A Delsarte–Yudin test of a cyclic code of length 42 and dimension 8 over GF(2) as a ground state of 1/(r² + 2) on S⁴¹

N = 256 classical particles lie on the unit sphere in ℝ⁴², and r is the chord between two. The energy E sums 1/(r² + 2) over all 32640 pairs, and E₀ is its minimum. The candidate is the sequences of length 42 over GF(2) that obey the linear recurrence with characteristic polynomial z⁸ + z⁷ + z⁵ + z⁴ + z³ + 1, with each symbol replaced by ±1 and the whole vector normalized.

Bounds are rounded outwards (lower ones down, upper ones up). Unlike other decimals, differences from a bound (also as percentages) use its printed value.

Words that differ in w places have the inner product 1 − (1/21)w. The code is linear, and listing it gives each word's partners as 15 at w = 14, 7 at w = 18, 105 at w = 20, 105 at w = 22, 7 at w = 24, 15 at w = 28, 1 at w = 42.

With t = x·y = 1 − r²/2, a pair has f(t) = 1/(4 − 2t). The zonal polynomials of S⁴¹ are P₁ = t, P₂ = (42t² − 1)/41, P₃ = (44t³ − 3t)/41, P₄ = (2024t⁴ − 264t² + 3)/1763, … Decimals are calculated from unrounded values, and then rounded.
t | partners n | f | P₂ | P₃ | P₄
−1 | 1 | 1/6 | 1 | −1 | 1
−1/3 | 15 | 3/14 | 11/123 | −17/1107 | −109/142803
−1/7 | 7 | 7/30 | −1/287 | 103/14063 | −3709/4232963
−1/21 | 105 | 21/86 | −19/861 | 1279/379701 | 0.0013680
1/21 | 105 | 21/82 | −19/861 | −1279/379701 | 0.0013680
1/7 | 7 | 7/26 | −1/287 | −103/14063 | −3709/4232963
1/3 | 15 | 3/10 | 11/123 | 17/1107 | −109/142803
So E/N = ½ Σ n f = 31.96434. The candidate's structure factors S_k = 1 + Σ n P_k are S₁ = 0, S₂ = 0, S₃ = 0, S₄ = 2.2521, so it's a 3-design. Any configuration's S_k are sums of squares, and for h = Σ c_k P_k,
2E/N = 256c₀ − h(1) + Σ n (f − h) + Σ_(k≥1) c_k S_k.
A bound needs h ≤ f and c₁, c₂, … ≥ 0.

In an ideal 3-design, the 255 partners would have Σt = −1, Σt² = 107/21, Σt³ = −1. Gauss quadrature puts them at the roots of 4473t² + 861t − 86, that is at −0.265, 0.0725, with weights 57.76, 197.24. Let h touch f nearby. The divided differences of f at −1/4, −1/4, 1/10, 1/10 are
order 0: 2/9, 2/9, 5/19, 5/19
order 1: 8/81, 20/171, 50/361
order 2: 80/1539, 200/3249
order 3: 800/29241
Newton's products expand as
t + 1/4 = 1/4 + P₁
(t + 1/4)² = 29/336 + (1/2) P₁ + (41/42) P₂
(t + 1/4)²(t − 1/10) = 11/3360 + (71/880) P₁ + (41/105) P₂ + (41/44) P₃
So h = 154430/614061 + (40838/321651) P₁ + (37720/614061) P₂ + (8200/321651) P₃. The slack f − h = (800/29241)(t + 1/4)²(t − 1/10)²/(2 − t) is nonnegative on [−1, 1). Hence E₀/N ≥ (256c₀ − h(1))/2 = (256 × 154430/614061 − 168/361)/2, and
31.95799 ≤ E₀/N ≤ 31.96434.

These bounds differ by 0.00635, which is 6.1% of the 0.104 saved over random positions. Of the slack, 48.9% comes from t = −1, 1.8% from t = −1/3, 0.5% from t = −1/7, 9.9% from t = −1/21, 2.8% from t = 1/21, 0.2% from t = 1/7 and 35.9% from t = 1/3.

Lower degrees give 31.81 (degree 1, contacts at −0.004) and 31.919 (degree 2, contacts at −1, 0.016).